Bosons with density-assisted hopping on the simple cubic lattice at filling 1/2

Each site of the infinite simple cubic lattice holds any number of bosons, n = b†b. A site has 6 neighbours.
H = −Σ_⟨ij⟩ K_ij + Σ u_i, with K_ij = b_i†b_j + 0.2b_i†(n_i + n_j)b_j + h.c. and u = 5n(n − 1).
Bound e, the lowest energy per site at mean density ⟨n⟩ = 1/2.

Bounds and percentage ranges are rounded outwards (lower ends down, upper ends up). Gaps and other percentages come from the printed numbers.

Anderson's bound writes H as a sum of overlapping cluster Hamiltonians h, each at least its lowest level. A chemical potential handles the density: replacing u by v = u + 4.3n shifts e by 2.15. Each h conserves N = Σ n, so small N can be diagonalized (levels at or near the minimum are rounded down, to certified floors). For the tail of large N, h is bounded by a sum of one-site floors, since K_ij ≤ κ_i + κ_j with κ = 0.8n + 0.4n².
A bond has h = −K₁₂ + (1/6)(v₁ + v₂). On |1, 1⟩, |2, 0⟩ (symmetrized) it is [43/30, −2.4; −2.4, 3.1]. For N = 0…3 the lowest levels are 0, −0.2834, −0.274, 0.174. For whole n the floor is (13/30)n² − (11/12)n ≥ 0.6n − 1.3 on each end, so h ≥ 0.6N − 2.6, which is at least −0.2 from N = 4 on. So e ≥ −2.15 + 3 × (−0.2834) ≥ −3.001.

For the star of bonds around a site, let h be 0.52u + 2.33n at the centre, plus the mean of 0.48u + 2.31n − 3K over its 6 neighbours. For N = 0…7 the lowest levels are 0, −0.206, −0.339, −0.4055, −0.4061, −0.339, −0.201, 0.013, and none is below 0.307 from there to N = 14. For whole n the floor is 1.4n² − 2.67n ≥ 0.6n − 1.87 on the centre and 0.2n² − 0.415n ≥ 0.6n − 1.245 on each of 6 tips, so h ≥ 0.6N − 9.34, which is at least −0.34 from N = 15 on. The stars add up to H with u replaced by u + 4.64n, so e ≥ −2.32 − 0.4061 ≥ −2.727.

Trial states bound e from above. The best Gutzwiller product of one-site states that was found has probabilities P(0), P(1), … ≈ 0.559, 0.385, 0.053, 0.003, <0.001, … with |⟨b⟩| = 0.69. From its unrounded amplitudes, on-site energy 0.62441 and hopping −3.25536 give e ≤ −2.630. Products of clusters of 2 sites, holding 1/6 of the bonds, give −2.632. Those of 4 sites, holding 1/3 of the bonds, give −2.634.

In the table, a cluster's bonds first have equal weights within a class, each with its share of its ends. Then each u, n and bond gets its own weight. The chemical potential is optimized for every entry. Sectors up to the listed N are certified one by one, on symmetric states, which hold the lowest level by Perron–Frobenius. Gaps from the reweighted bounds to −2.634 are relative to T = 3.25, the size of the hopping energy in the cluster product.
clusters | sites | N ≤ | states in the largest sector | e ≥ (equal) | e ≥ (reweighted) | gap | seconds
bonds | 2 | 24 | 13 | −3.001 | −3.001 | 11% | 0.04
4-rings | 4 | 8 | 29 | −2.817 | −2.817 | 5.6% | 0.03
two 4-rings on one bond | 6, 6 | 12 | 1596 | −2.760 | −2.757 | 3.8% | 0.7
stars | 7 | 14 | 388 | −2.727 | −2.726 | 2.8% | 0.3

For the stars, leaving the weights of n or of u unoptimized gives −2.726 or −2.726. With all weights free, also making equivalent sites agree on every P(n) up to n = 4 adds nothing visible. At the reweighted optimum (−2.726) the 7-site cluster has N = 3 and 4 with weights 0.50 and 0.50, and P(n) ≈ 0.546, 0.409, 0.044, 0.001, <0.001, … on a site of degree 6, against 0.558, 0.387, 0.052, 0.003, <0.001, … in the cluster product. Thus −2.726 ≤ e ≤ −2.634, and the Gutzwiller bound is too high by 0.12% to 3.0% of T.

With the hopping scaled by s, using reweighted stars:
s | e ≥ | Gutzwiller e ≤ | its largest |⟨b⟩|
1/4 | −0.529 | −0.463 | 0.59
1/2 | −1.195 | −1.096 | 0.65
3/4 | −1.940 | −1.835 | 0.68
5/4 | −3.536 | −3.457 | 0.70
As e is concave in s, the true hopping energy at s = 1 is at least (−3.536 + 2.634)/0.25 = −3.608 and at most (−2.634 + 1.195)/0.5 = −2.878.